Ground-state bootstrap of coupled anharmonic modes

On the whole of ℝ², with ħ = 1, H = 0.5p_x² + 0.25p_y² + V and
  V = 0.5x² + x⁴ + 0.5y² + y⁴ − 0.1x³y + 0.5xy − 0.5y.
Bound the ground energy E₀ on both sides.

Bounds, including derived ones, are rounded outwards (lower ones down, upper ones up). Widths, growth factors and percentages come from the printed numbers, and keep two significant digits.

The partial derivatives of V are
  V_x = 4x³ − 0.3x²y + x + 0.5y
  V_y = −0.1x³ + 4y³ + 0.5x + y − 0.5
Stationarity, ⟨[H, O]⟩ = 0, gives
  O = xp_x: ⟨p_x²⟩ = 4⟨x⁴⟩ − 0.3⟨x³y⟩ + ⟨x²⟩ + 0.5⟨xy⟩
  O = yp_y: ⟨p_y²⟩ = −0.2⟨x³y⟩ + 8⟨y⁴⟩ + ⟨xy⟩ + 2⟨y²⟩ − ⟨y⟩
  O = p_x: 4⟨x³⟩ − 0.3⟨x²y⟩ + ⟨x⟩ + 0.5⟨y⟩ = 0
  O = p_y: −0.1⟨x³⟩ + 4⟨y³⟩ + 0.5⟨x⟩ + ⟨y⟩ − 0.5 = 0
So E₀ = ⟨ε⟩, with ε = 3x⁴ − 0.3x³y + 3y⁴ + x² + xy + y² − 0.75y.

Every state has ⟨O†O⟩ ≥ 0, and the ground state also has ⟨O†[H, O]⟩ ≥ 0, as O cannot lower its energy. For O = ∂_x + W, with a polynomial W, these are ⟨P⟩ ≥ 0 and ⟨N⟩ ≥ 0, where
  P = xV_x + W² − W_x, N = ½V_xx − 2WV_x + 0.5W_x² + 0.25W_y², and likewise in the other variables, with their own ⟨p²⟩ from above as the first term of P.

From below:
  O = ∂_x + 1.5x + 0.2y: P₁ = 4x⁴ − 0.3x³y + 3.25x² + 1.1xy + 0.04y² − 1.5
  O = ∂_y − 0.4 + 0.2x + 1.9y + 0.5y²: P₂ = −0.2x³y + 8.25y⁴ + 0.2xy² + 1.9y³ + 0.04x² + 1.76xy + 5.21y² − 0.16x − 3.52y − 1.74
  ε − 0.5P₁ − 0.25P₂ = x⁴ − 0.1x³y + 0.9375y⁴ − 0.05xy² − 0.475y³ − 0.635x² + 0.01xy − 0.3225y² + 0.04x + 0.13y + 1.185
This equals 1 + vᵀGv, where the positive pivots of G's Gaussian elimination show that it is a sum of squares:
  v = (y², xy, x², y, x, 1), G = [0.9375, 0, −0.06, −0.2375, −0.043, −0.21; 0, 0.12, −0.05, 0.018, 0.008, 0.006; −0.06, −0.05, 1, −0.008, 0, −0.33; −0.2375, 0.018, −0.008, 0.0975, −0.001, 0.065; −0.043, 0.008, 0, −0.001, 0.025, 0.02; −0.21, 0.006, −0.33, 0.065, 0.02, 0.185], pivots ≈ 0.94, 0.12, 0.98, 0.034, 0.018, 0.0091
Hence E₀ ≥ 1.

From above:
  O = ∂_x + 2.6x: N₃ = −20.8x⁴ + 1.56x³y + 0.8x² − 2.9xy + 3.88
  O = ∂_y + 3.3y: N₄ = 0.66x³y − 26.4y⁴ − 3.3xy − 0.6y² + 3.3y + 3.2225
  −ε − 0.2N₃ − 0.16N₄ + 0.01V_x − 0.09V_y = 1.16x⁴ − 0.1176x³y + 1.224y⁴ + 0.049x³ − 0.003x²y − 0.36y³ − 1.16x² + 0.108xy − 0.904y² − 0.035x + 0.137y − 1.2466
This equals −1.76 + vᵀGv:
  v = (y², xy, x², y, x, 1), G = [1.224, 0, −0.02, −0.18, 0.004, −0.47; 0, 0.04, −0.0588, −0.004, −0.0044, 0.042; −0.02, −0.0588, 1.16, 0.0029, 0.0245, −0.59; −0.18, −0.004, 0.0029, 0.036, 0.012, 0.0685; 0.004, −0.0044, 0.0245, 0.012, 0.02, −0.0175; −0.47, 0.042, −0.59, 0.0685, −0.0175, 0.5134], pivots ≈ 1.2, 0.040, 1.1, 0.0091, 0.0027, 0.017
Hence E₀ ≤ 1.76.

Give weight 1 to x and y and weight 2 to each momentum. Both conditions, for all O up to a total weight, and stationarity, for products of two such O, form a semidefinite program in the moments. Its least and greatest ⟨H⟩ bound E₀, and its duals are checked exactly. The width between the bounds is relative to the zero-point energy, E₀ − min V ≈ 1.40.

constraints | free moments | lower | upper | width | seconds
⟨V⟩ with position moments only | 14 | −0.1139 | none | — | 0.008
weight 2, without ⟨O†[H, O]⟩ ≥ 0 | 11 | 1.05 | none | — | 0.02
weight 2 (8 operators) | 17 | 1.05 | 1.71 | 0.47 | 0.02
weight 3 (16 operators) | 35 | 1.2859 | 1.310 | 0.017 | 0.07
weight 4 (30 operators) | 52 | 1.2880480 | 1.28835 | 2.2×10⁻⁴ | 0.3
weight 5 (50 operators) | 85 | 1.28805554 | 1.28805580 | 1.9×10⁻⁷ | 2

Trial states give E₀ ≤ 1.2910 (Hartree product) and E₀ ≤ 1.28805556 (44 oscillator states a variable). The bootstrap's upper bound passes the first at weight 4.

With constraints left out at weight 4, each bound's distance from the opposite end of the best interval, [1.28805554, 1.28805556], grows by the factor in brackets:

restriction | lower | upper
momenta appear in no product | 1.2821 (×790) | 1.69 (×1400)
⟨O†O⟩ only without momenta | 1.07 (×29000) | 1.342 (×180)
⟨O†[H, O]⟩ ≥ 0 only to weight 3, stationarity kept | 1.2864 (×220) | 1.310 (×75)
⟨O†O⟩ only to weight 3 | 1.2864 (×220) | 1.2939 (×20)
no O of weight 4 acts on y | 1.28710 (×130) | 1.2953 (×25)

The same constraints bound other means. The further columns are uncertified.

mean of | certified at weight 4 | a loose optimum at weight 2, without ⟨O†[H, O]⟩ ≥ 0 | Hartree product state
x | [−0.01815, −0.01792] | −0.010 | −0.018
y | [0.15799, 0.15821] | 0.13 | 0.16
x² | [0.25784, 0.25821] | 0.33 | 0.26
y² | [0.21946, 0.21969] | 0.26 | 0.22
xy | [−0.01624, −0.01612] | −0.031 | −0.0029
x⁴ | [0.18344, 0.18362] | 0.11 | 0.18
p_x² | [0.98714, 0.98751] | 0.76 | 0.99

The covariance of x and y is in [−0.01341, −0.01324], so they are anticorrelated. The variance of y is at least 0.194, so the dipole sum rule makes its polarizability at least 8 × 0.194² ≥ 0.301. A Gaussian with variances 0.25 and 0.19, centred at (−0.02, 0.15), gives E₀ ≤ 1.3067, above the best upper bound by 1.3% of the zero-point energy.